Local energies of the spin-(½, 1) XYZ chain with single-ion anisotropy

Each cell n ∈ ℤ has spins aₙ and bₙ of lengths ½ and 1 (ħ = 1), and

H = Σₙ [−aˣₙbˣₙ − bˣₙaˣₙ₊₁ − 0.5 (aʸₙbʸₙ + bʸₙaʸₙ₊₁) − 2 (aᶻₙbᶻₙ + bᶻₙaᶻₙ₊₁) − (bᶻₙ)²].

Bound the ground-state energy per cell, e, by Barta's inequality with Jastrow functions.

Bounds are rounded outwards (lower ones down, upper ones and ⟨H⟩ up), but values after ≈ are rounded to the nearest. Gaps come from the printed bounds.

No off-diagonal element in the z basis is positive. The ground state is then nonnegative, so for any ψ > 0, e is an average of the local energy Hψ/ψ per cell over configurations, and at least its minimum. For spins of length s and z component m, put ψ = φ Π √binomial(2s, s + m). A step from m to m ± 1 then contributes s ∓ m in place of a square root. A pattern lists the sites in the order a₁, b₁, a₂, … and repeats. In patterns, +, 0 and − are m = 1, 0 and −1.

For φ = 1 the local energy is −3.5 on ↑+, −1 on ↑0, −0.5 on ↑−, −2.25 on ↑+↑0 and −2 on ↑+↑−, and a search of all patterns finds nothing lower than −3.5.

For φ = Πₙ u^((bᶻₙ)²), lowering aᶻₙ and lowering bᶻₙ multiplies φ by u^(−2bᶻₙ + 1); lowering aᶻₙ and raising bᶻₙ, by u^(2bᶻₙ + 1); lowering bᶻₙ and lowering aᶻₙ₊₁, by u^(−2bᶻₙ + 1); lowering bᶻₙ and raising aᶻₙ₊₁, by u^(−2bᶻₙ + 1) (with the values before the move).

pattern | local energy | at u = 3
↑+ | −3 − 0.5u⁻¹ | −3.1667
↑0 | −u | −3.0000
↑− | 1 − 1.5u⁻¹ | 0.5000
↑+↑0 | −1.5 − 0.25u⁻¹ − 0.5u | −3.0833

Each piece of the local energy depends on at most two consecutive spins, so a configuration is a path through overlapping words, and the lowest is a cycle. The table shows a few, including the lowest from a search of them all, the pattern ↑+, so e ≥ −19/6 ≈ −3.1667.

For φ = Πₙ u^(2 (aᶻₙbᶻₙ + bᶻₙaᶻₙ₊₁)) v^((bᶻₙ)²), lowering aᶻₙ and lowering bᶻₙ multiplies φ by u^(−2bᶻₙ₋₁ − 2bᶻₙ − 2aᶻₙ₊₁ + 1) v^(−2bᶻₙ + 1); lowering aᶻₙ and raising bᶻₙ, by u^(−2bᶻₙ₋₁ − 2bᶻₙ + 2aᶻₙ₊₁ − 1) v^(2bᶻₙ + 1); lowering bᶻₙ and lowering aᶻₙ₊₁, by u^(−2aᶻₙ − 2bᶻₙ − 2bᶻₙ₊₁ + 1) v^(−2bᶻₙ + 1); lowering bᶻₙ and raising aᶻₙ₊₁, by u^(−2aᶻₙ + 2bᶻₙ + 2bᶻₙ₊₁ − 1) v^(−2bᶻₙ + 1).

pattern | local energy | at u = 3/2, v = 5/2
↑+ | −3 − 0.5u⁻⁴v⁻¹ | −3.0395
↑0 | −v | −2.5000
↑− | 1 − 1.5u⁴v⁻¹ | −2.0375
↑+↑0 | −1.5 − 0.25u⁻²v⁻¹ − 0.5u⁻²v | −2.1000
↑0↑− | 0.5 − 0.75u²v⁻¹ − 0.5u²v | −2.9875

With words of four spins, the search finds no cycle below the pattern ↑+, so e ≥ −1231/405 ≈ −3.0395.

For φ = Πₙ u^(2 (aᶻₙbᶻₙ + bᶻₙaᶻₙ₊₁)) v^(2 aᶻₙaᶻₙ₊₁) w^((bᶻₙ)²) t^(bᶻₙbᶻₙ₊₁), lowering aᶻₙ and lowering bᶻₙ multiplies φ by u^(−2bᶻₙ₋₁ − 2bᶻₙ − 2aᶻₙ₊₁ + 1) v^(−2aᶻₙ₋₁ − 2aᶻₙ₊₁) w^(−2bᶻₙ + 1) t^(−bᶻₙ₋₁ − bᶻₙ₊₁); lowering aᶻₙ and raising bᶻₙ, by u^(−2bᶻₙ₋₁ − 2bᶻₙ + 2aᶻₙ₊₁ − 1) v^(−2aᶻₙ₋₁ − 2aᶻₙ₊₁) w^(2bᶻₙ + 1) t^(bᶻₙ₋₁ + bᶻₙ₊₁); lowering bᶻₙ and lowering aᶻₙ₊₁, by u^(−2aᶻₙ − 2bᶻₙ − 2bᶻₙ₊₁ + 1) v^(−2aᶻₙ − 2aᶻₙ₊₂) w^(−2bᶻₙ + 1) t^(−bᶻₙ₋₁ − bᶻₙ₊₁); lowering bᶻₙ and raising aᶻₙ₊₁, by u^(−2aᶻₙ + 2bᶻₙ + 2bᶻₙ₊₁ − 1) v^(2aᶻₙ + 2aᶻₙ₊₂) w^(−2bᶻₙ + 1) t^(−bᶻₙ₋₁ − bᶻₙ₊₁).

pattern | local energy | at u = 11/7, v = 16/15, w = 7/4, t = 14/9
↑+ | −3 − 0.5u⁻⁴v⁻²w⁻¹t⁻² | −3.01702
↑0 | −v⁻²w | −1.5381
↑− | 1 − 1.5u⁴v⁻²w⁻¹t⁻² | −0.8985
↑+↑0 | −1.5 − 0.25u⁻²v⁻²w⁻¹ − 0.125u⁻²v⁻²wt⁻² − 0.375u⁻²v⁻²wt² | −2.1482
↑+↓0 | −0.5 − 0.1875u⁻⁴v²wt² − 0.5v²w⁻¹ − 0.25v²wt⁻² − 0.0625u⁴v²wt² | −3.0152
↑0↓−↓0↑− | −0.5 − 0.1875u⁻⁴wt² − 0.125u⁻²w⁻¹ − 0.25wt⁻² − 0.375u²w⁻¹ − 0.0625u⁴wt² | −2.9830

With words of six spins, the search finds no cycle below the pattern ↑+, so e ≥ −3.0171.

A matrix-product state of bond dimension 8 gives e ≤ −3.013326. Each row below optimizes one factor for every product of z components of its type and of even degree. Distances count places in the order above. The factors printed above were simplified, so a row of the same type can do better. A gap is the distance to −3.013326 as a fraction of that bound's depth below the infinite-temperature energy of −2/3.

products | factors | e ≥ | gap | some lowest patterns | ⟨H⟩ in ψ | time
one site | 1 | −3.159 | 6.2% | ↑+, ↓0 | −1.484 | 0.01 s
pairs, distance ≤ 1 | 3 | −3.038 | 1.1% | ↑+, ↓+, ↓+↓0 | −2.487 | 0.01 s
pairs, distance ≤ 2 | 5 | −3.0169 | 0.15% | ↑+, ↓−, ↑+↓0 | −2.827 | 0.04 s
pairs, distance ≤ 3 | 7 | −3.0157 | 0.10% | ↑+, ↓−, ↑+↑− | −2.863 | 0.06 s
pairs, distance ≤ 4 | 9 | −3.0151 | 0.076% | ↑+, ↓−, ↑+↑0↓+ | −2.871 | 0.3 s
degree ≤ 4, distance ≤ 2 | 9 | −3.0147 | 0.059% | ↑+, ↑0, ↓0 | −2.903 | 0.09 s
degree ≤ 4, distance ≤ 3 | 19 | −3.01397 | 0.027% | ↑+, ↑0, ↓0 | −2.943 | 0.3 s

So local energies and that state give −3.01397 ≤ e ≤ −3.013326. The lower bound comes from the optimized factors of the row “degree ≤ 4, distance ≤ 3”, by a separate certificate that is not printed. For comparison, locally translation-invariant density matrices on six spins give e ≥ −3.013344 (0.4 s), a gap of 0.000018, which is 36 times narrower than the 0.000644 of local energies. Altogether, with those density matrices, −3.013344 ≤ e ≤ −3.013326.